Effective mass along ∇x from the ground state's density, in a simple cubic lattice with space group Pm3̄m

In the infinite continuum, H = −∇² + (∇²√ρ)/√ρ has ground state √ρ, where

ρ = 1 − 0.25 C₁ + 0.15 C₂
C₁ = cos x cos y cos z
C₂ = cos 2x cos y + cos 2x cos z + cyclic

For small k along ∇x the lowest band is φ|k|². Bound φ = m/m*, which is also a mean-field condensate's superfluid fraction at this density. “+ cyclic” adds the two images, under x → y → z → x, of all the terms before it in its sum.

Bounds are rounded outwards (lower ones down, upper ones up). Percentages come from the printed numbers.

For periodic u, the state √ρ exp(iκ(x + u)) has energy κ²J, where J = ⟨ρ|∇(x + u)|²⟩ is a mean over the cell. The best u is exact to order κ², so φ = min J. Subdividing the cell proves 0.34 ≤ ρ ≤ 1.66, so φ ≥ 0.34. By Cauchy–Schwarz, any conserved current also gives a lower bound. A uniform one gives φ ≥ 1/⟨1/ρ⟩ ≥ 0.95, and straight streamlines (Leggett) the mean of each line's harmonic mean, φ ≥ 0.96. At fixed x, ρ averages to 1, so no u(x) improves on φ ≤ 1.

Any u has a residual r = ∇·ρ∇(x + u), and correcting it would lower J by exactly ⟨r (−∇·ρ∇)⁻¹ r⟩. Replacing ρ there by its extremes puts the minimum between J − R/0.34 and J − R/1.66, where R = ⟨r (−∇²)⁻¹ r⟩. These 20 waves are needed, with −∇²f = tf:

wave | t | mean square
f₁ = sin x cos y cos z | 3 | 1/8
f₂ = sin 2x cos y + sin 2x cos z | 5 | 1/2
f₃ = sin x cos 2y + sin x cos 2z | 5 | 1/2
f₄ = sin x cos y + sin x cos z | 2 | 1/2
f₅ = sin 2x | 4 | 1/2
f₆ = sin 2x cos y cos z | 6 | 1/8
f₇ = sin x cos 2y cos z + sin x cos y cos 2z | 6 | 1/4
f₈ = sin 2x cos 2y + sin 2x cos 2z | 8 | 1/2
f₉ = sin 3x cos y + sin 3x cos z | 10 | 1/2
f₁₀ = sin x cos 3y + sin x cos 3z | 10 | 1/2
f₁₁ = sin 2x cos 2y cos 2z | 12 | 1/8
f₁₂ = sin 3x cos 2y cos z + sin 3x cos y cos 2z | 14 | 1/4
f₁₃ = sin 2x cos 3y cos z + sin 2x cos y cos 3z | 14 | 1/4
f₁₄ = sin x cos 3y cos 2z + sin x cos 2y cos 3z | 14 | 1/4
f₁₅ = sin 4x | 16 | 1/2
f₁₆ = sin 4x cos y cos z | 18 | 1/8
f₁₇ = sin 3x cos 3y + sin 3x cos 3z | 18 | 1/2
f₁₈ = sin x cos 4y cos z + sin x cos y cos 4z | 18 | 1/4
f₁₉ = sin 4x cos 2y + sin 4x cos 2z | 20 | 1/2
f₂₀ = sin 2x cos 4y + sin 2x cos 4z | 20 | 1/2

∇x·∇C₁ = −f₁ and ∇x·∇C₂ = −2 f₂ − f₃. So u = 0 has r = 0.25 f₁ − 0.3 f₂ − 0.15 f₃ and R = 0.25²×(1/8)/3 + 0.3²×(1/2)/5 + 0.15²×(1/2)/5 ≈ 0.01385, giving 0.959 ≤ φ ≤ 0.992, which gains nothing from below. Next vary u in f₁, f₂ and f₃.

−∇·(C₁∇f₁) = (1/4) f₅ + (1/2) f₈ + (3/4) f₁₁
−∇·(C₂∇f₁) = f₆ + f₉ + f₁₀ + (3/2) f₁₂ + (3/2) f₁₃ + (3/2) f₁₄
−∇·(C₁∇f₂) = (1/2) f₄ + f₇ + (3/2) f₉ + 2 f₁₂
−∇·(C₂∇f₂) = (1/4) f₄ + 3 f₆ + (3/2) f₇ + 2 f₈ + (5/4) f₉ + (5/4) f₁₀ + 6 f₁₁ + (7/2) f₁₂ + (7/2) f₁₃ + 4 f₁₅ + 9 f₁₆ + (9/4) f₁₇ + (5/2) f₁₉
−∇·(C₁∇f₃) = 2 f₆ + 2 f₁₃
−∇·(C₂∇f₃) = (1/4) f₄ + f₅ + (5/4) f₉ − (5/4) f₁₀ + 6 f₁₁ + (7/2) f₁₂ + (7/2) f₁₄ + (9/4) f₁₇ + (9/2) f₁₈ + (5/2) f₂₀

With coefficients c₁, c₂ and c₃, J = 1 − 0.0625 c₁ + 0.3 c₂ + 0.15 c₃ + 0.375 c₁² + 2.5 c₂² + 2.5 c₃². Near its minimum, u = 0.083 f₁ − 0.06 f₂ − 0.03 f₃ has J ≈ 0.986146 and
r = 0.001 f₁ − 0.004125 f₄ + 0.0096875 f₅ − 0.00045 f₆ − 0.0015 f₇ + 0.028375 f₈ − 0.018075 f₉ − 0.006825 f₁₀ + 0.0965625 f₁₁ − 0.001425 f₁₂ − 0.002175 f₁₃ − 0.002925 f₁₄ + 0.036 f₁₅ + 0.081 f₁₆ + 0.030375 f₁₇ + 0.02025 f₁₈ + 0.0225 f₁₉ + 0.01125 f₂₀.
Then R ≈ 0.000316 (its largest parts being 31% from f₁₁, 16% from f₈ and 14% from f₁₆), so 0.98521 ≤ φ ≤ 0.98596. The best u has the symmetry of ∇x·∇ρ, and all such waves up to a cutoff give:

symmetrized waves in u | J ≤ | φ ≥ | φ ≤ | width/(1 − φ) | time
6 with t ≤ 5 | 0.98613 | 0.98524 | 0.98595 | 5.0% | 1 ms
14 with t ≤ 10 | 0.98606 | 0.98536 | 0.98592 | 3.9% | 1 ms
32 with t ≤ 19 | 0.985835 | 0.985755 | 0.985819 | 0.45% | 1 ms
72 with t ≤ 35 | 0.9858066 | 0.9857993 | 0.9858051 | 0.041% | 6 ms
160 with t ≤ 62 | 0.98580371 | 0.98580350 | 0.98580366 | 0.0011% | 8 ms

So 1.01440077 ≤ m*/m ≤ 1.01440095. Second order in ρ − 1 gives 1 − 0.01385, which is provably too high, by about 2.4% of 1 − φ.

Changing the modulation gives:

ρ | second order | certified φ
1 − 0.125 C₁ + 0.075 C₂ | 0.9965 | [0.9965, 0.9966]
1 + 0.15 C₂ | 0.9888 | [0.9883, 0.9884]
1 − 0.25 C₁ | 0.9974 | [0.9973, 0.9974]